The order of the low levels of two electrons on four charges 3/2 (line with spacings R, 2R/3 and R, R = 1.5 bohr)

Two electrons move in the continuum around fixed point charges: X(1), X(2), X(3) and X(4) lie on a line in that order, with spacings R, 2R/3 and R, where R = 1.5. In atomic units Ĥ = h₁ + h₂ + 1/r₁₂, with h = −∇²/2 − (3/2)/r_X(1) − (3/2)/r_X(2) − (3/2)/r_X(3) − (3/2)/r_X(4). Energies omit the Coulomb energy among the centres, (9/4)/1 + 2·(9/4)/1.5 + 2·(9/4)/2.5 + (9/4)/4 = 7.6125. The point group is D∞h, of whose rotations about the z axis only multiples of 45° are used to sort the states. Levels are numbered 1¹Σg⁺, 2¹Σg⁺, … in each sector. How much of their order can be proved?

Bounds are rounded outwards (lower ones down, upper ones up). Gaps come from the printed numbers.

The states of h below −0.93 are counted by the eigenvalues above 1 of its Birman–Schwinger kernel. Expanding that in 1540 Sturmians, with a bound on the rest, shows that eigenvalue number 26 is at most 0.979, so there are only 25: 5×σg + 4×σu + 3×πu + 2×πg + δg + δu + φu. Gaussian orbitals |i⟩ approximate those, and δg + 2×σg + 2×πu + 2×σu + πg more allow for correlation. Bounds on their residuals prove h ≥ Σ eᵢ|i⟩⟨i| − 0.93(1 − P), where P projects on all 37. These are the main ones used below, with their radius about the centre of charge, their mean inverse distance from each kind of centre (which shows where they sit) and their e:

orbital | √⟨r²⟩ | ⟨1/r_X(1)⟩ | ⟨1/r_X(2)⟩ | e
1σg | 0.955 | 0.54 | 1.47 | −4.378
1σu | 1.68 | 0.80 | 0.88 | −3.381
2σg | 2.08 | 0.96 | 0.64 | −2.864
1πu | 1.73 | 0.45 | 0.71 | −2.310
2σu | 2.1 | 0.76 | 0.90 | −2.173
3σg | 2.3 | 0.41 | 0.56 | −1.830
1πg | 2.4 | 0.47 | 0.50 | −1.736

Without repulsion a configuration has its bare energy, the sum of its e. A state with an electron outside P is only known to lie above −4.378 − 0.93 = −5.308, a ceiling on every bound from these orbitals. Bazley's projection restores part of the repulsion: by Cauchy–Schwarz, 1/r₁₂ is at least the operator that is (Q r₁₂ Q)⁻¹ on a set Q of configurations and 0 elsewhere, so that replacement lowers every level. Here Q holds all 1369 products, and the true Ĥ in the same space gives upper bounds (16 s). Each gap is relative to the level's distance below the one-electron ion at −4.377.

level | leading configuration (uncertified) | its bare energy | lower | upper | gap
1¹Σg⁺ | (1σg)² 94% | −4.378 − 4.378 = −8.756 | −7.820 | −7.769 | 1.5%
1³Σu⁺ | 1σg 1σu 98% | −4.378 − 3.381 = −7.759 | −7.219 | −7.209 | 0.35%
1¹Σu⁺ | 1σg 1σu 92% | −4.378 − 3.381 = −7.759 | −7.016 | −6.985 | 1.2%
1³Σg⁺ | 1σg 2σg 99% | −4.378 − 2.864 = −7.242 | −6.748 | −6.736 | 0.51%
2¹Σg⁺ | 1σg 2σg 87% | −4.378 − 2.864 = −7.242 | −6.659 | −6.616 | 1.9%
3¹Σg⁺ | (1σu)² 85% | −3.381 − 3.381 = −6.762 | −6.140 | −6.102 | 2.2%
1³Πu | 1σg 1πu 97% | −4.378 − 2.310 = −6.688 | −6.125 | −6.114 | 0.63%
1¹Πu | 1σg 1πu 93% | −4.378 − 2.310 = −6.688 | −6.041 | −6.016 | 1.5%
2³Σu⁺ | 1σg 2σu 95% | −4.378 − 2.173 = −6.551 | −6.001 | −5.979 | 1.4%
2¹Σu⁺ | 1σg 2σu 76% | −4.378 − 2.173 = −6.551 | −5.868 | −5.804 | 4.5%
3³Σu⁺ | 1σu 2σg 95% | −3.381 − 2.864 = −6.245 | −5.851 | −5.840 | 0.75%
2³Σg⁺ | 1σg 3σg 96% | −4.378 − 1.830 = −6.208 | −5.757 | −5.748 | 0.66%
4¹Σg⁺ | 1σg 3σg 90% | −4.378 − 1.830 = −6.208 | −5.727 | −5.707 | 1.5%
1³Πg | 1σg 1πg 96% | −4.378 − 1.736 = −6.114 | −5.673 | −5.662 | 0.86%
1¹Πg | 1σg 1πg 93% | −4.378 − 1.736 = −6.114 | −5.672 | −5.660 | 0.94%
3¹Σu⁺ | 1σu 2σg 48% | −3.381 − 2.864 = −6.245 | −5.510 | −5.469 | 3.8%

The same calculation puts every other level at −5.429 or above, so exactly 7·1 + 2·2 + 5·3 + 2·6 = 38 states lie lower, counting each level's spin and spatial degeneracy. The proved order is 1¹Σg⁺ < 1³Σu⁺ < 1¹Σu⁺ < 1³Σg⁺ < 2¹Σg⁺ < {3¹Σg⁺, 1³Πu} < 1¹Πu < 2³Σu⁺ < {2¹Σu⁺, 3³Σu⁺} < 2³Σg⁺ < 4¹Σg⁺ < {1³Πg, 1¹Πg} < 3¹Σu⁺, with overlapping enclosures in braces.

Separate Temple–Lehmann bounds with correlated Gaussians narrow 1¹Σg⁺ to [−7.7748144, −7.7748033], 1³Σu⁺ to [−7.2104877, −7.2104737] and 1¹Σu⁺ to [−6.9893604, −6.9893371].

Where one configuration makes up at least half of both a triplet and a singlet of the same symmetry, the best of these enclosures test Hund's rule. The means are those of the pure configuration in each spin:

configuration | levels | ⟨r₁₂⟩ | ⟨1/r₁₂⟩ | singlet − triplet | lower level
1σg 1σu | 1³Σu⁺, 1¹Σu⁺ | 2.02, 1.51 | 0.576, 0.899 | [0.2211133, 0.2211506] | triplet
1σg 2σg | 1³Σg⁺, 2¹Σg⁺ | 2.18, 2.08 | 0.520, 0.669 | [0.077, 0.132] | triplet
1σg 1πu | 1³Πu, 1¹Πu | 1.94, 1.71 | 0.604, 0.756 | [0.073, 0.109] | triplet
1σg 2σu | 2³Σu⁺, 2¹Σu⁺ | 2.09, 2.00 | 0.588, 0.815 | [0.111, 0.197] | triplet
1σg 3σg | 2³Σg⁺, 4¹Σg⁺ | 2.38, 2.35 | 0.483, 0.549 | [0.021, 0.050] | triplet
1σg 1πg | 1³Πg, 1¹Πg | 2.42, 2.41 | 0.479, 0.508 | [−0.010, 0.013] | undecided